Three electrons on a sphere

Three electrons move on a continuous sphere of radius R = 0.5 bohr. In units of R and ħ²/mR², and with angular momenta l, H = Σ½lᵢ² + ΣV over three pairs, with V = 0.5/r along the chord r. E is the lowest level of symmetry ²P°.

Bounds are rounded outwards (lower ones down, upper ones up). Gaps come from the printed numbers.

Shells l = 0, 1, 2, 3, … have energies 0, 1, 3, 6, … This symmetry first occurs in the configuration s²p, and has 1, 1, 2, 3, 1, 2, 3, … multiplets at kinetic energies 1, 3, 4, 7, 8, 9, 12, … So r ≤ 2 gives E ≥ 1 + 3 × 0.25 = 1.75.

In Legendre polynomials 1/r = ΣPₖ and r = 4/3 − (4/5)P₁ − (4/21)P₂ − … By exchange symmetry and angular momentum J, that state and the first of some other symmetries have these numbers of pairs.
pair | J | ⟨1/r⟩ = ⟨P₀⟩ + ⟨P₁⟩ + … | ⟨r⟩ | ²P° | ⁴Pᵉ | ²Pᵉ | ²Sᵉ
s², symmetric | 0 | 1 | 4/3 | 1 | 0 | 0 | 0
sp, antisymmetric | 1 | 1 − 1/3 = 2/3 | 8/5 | 3/2 | 2 | 1/2 | 3/2
sp, symmetric | 1 | 1 + 1/3 = 4/3 | 16/15 | 1/2 | 0 | 3/2 | 1/2
p², antisymmetric | 1 | 1 + 0 − 1/5 = 4/5 | 48/35 | 0 | 1 | 1 | 0
p², symmetric | 0 | 1 + 0 + 2/5 = 7/5 | 44/35 | 0 | 0 | 0 | 1
For ²P°, first order is 1 + 0.5 × (1.0000 + 1.0000 + 0.6667), so E ≤ 2.334. Bazley's V ≥ Π(ΠV⁻¹Π)⁻¹Π, with Π projecting on this configuration, puts 1/⟨r⟩ for ⟨1/r⟩, giving 1 + 0.5 × (0.7500 + 0.9375 + 0.4688) ≈ 2.078. The untouched levels start at 3, so E ≥ 2.078.

Projecting V + c on all products under a kinetic cut leaves the others above cut − 3c. For example 1/(V + 14.2) ≈ 0.0681 − 0.00208P₁ − 0.00191P₂ − 0.00177P₃ − … Against Rayleigh–Ritz there, relative to the Coulomb shift 1.27:
cut | multiplets | c | lower | upper | gap | time
4 | 2 | 0.5 | 2.176 | 2.308 | 10% | 10 ms
9 | 8 | 2.2 | 2.233 | 2.277 | 3.5% | 60 ms
16 | 18 | 4.5 | 2.246 | 2.271 | 2.0% | 0.11 s
27 | 38 | 8.2 | 2.253 | 2.268 | 1.2% | 0.36 s
45 | 82 | 14.2 | 2.2575 | 2.2669 | 0.74% | 3.0 s
At the last cut c = 0 would give 2.2408. Altogether 2.2575 ≤ E ≤ 2.2669. In the trial state's main configurations, the projected (and trial) state has weight 0.983 (0.981) in s²p, 0.009 (0.010) in p³ and 0.006 (0.007) in spd, and its pairs average P₁ ≈ −0.167 (−0.168), P₂ ≈ −0.016 (−0.017) and P₃ ≈ −0.004 (−0.004).

The same method encloses those other symmetries' lowest levels.
symmetry | first in | first order | lowest level | against E
⁴Pᵉ | sp² | 2 + 0.5 × (1.3333 + 0.8000) ≈ 3.067 | [3.05856, 3.05872] | 0.79166 to 0.80122 above
²Pᵉ | sp² | 2 + 0.5 × (0.3333 + 2.0000 + 0.8000) ≈ 3.567 | [3.463, 3.484] | 1.1961 to 1.2265 above
²Sᵉ | sp² | 2 + 0.5 × (1.0000 + 0.6667 + 1.4000) ≈ 3.533 | [3.437, 3.467] | 1.1701 to 1.2095 above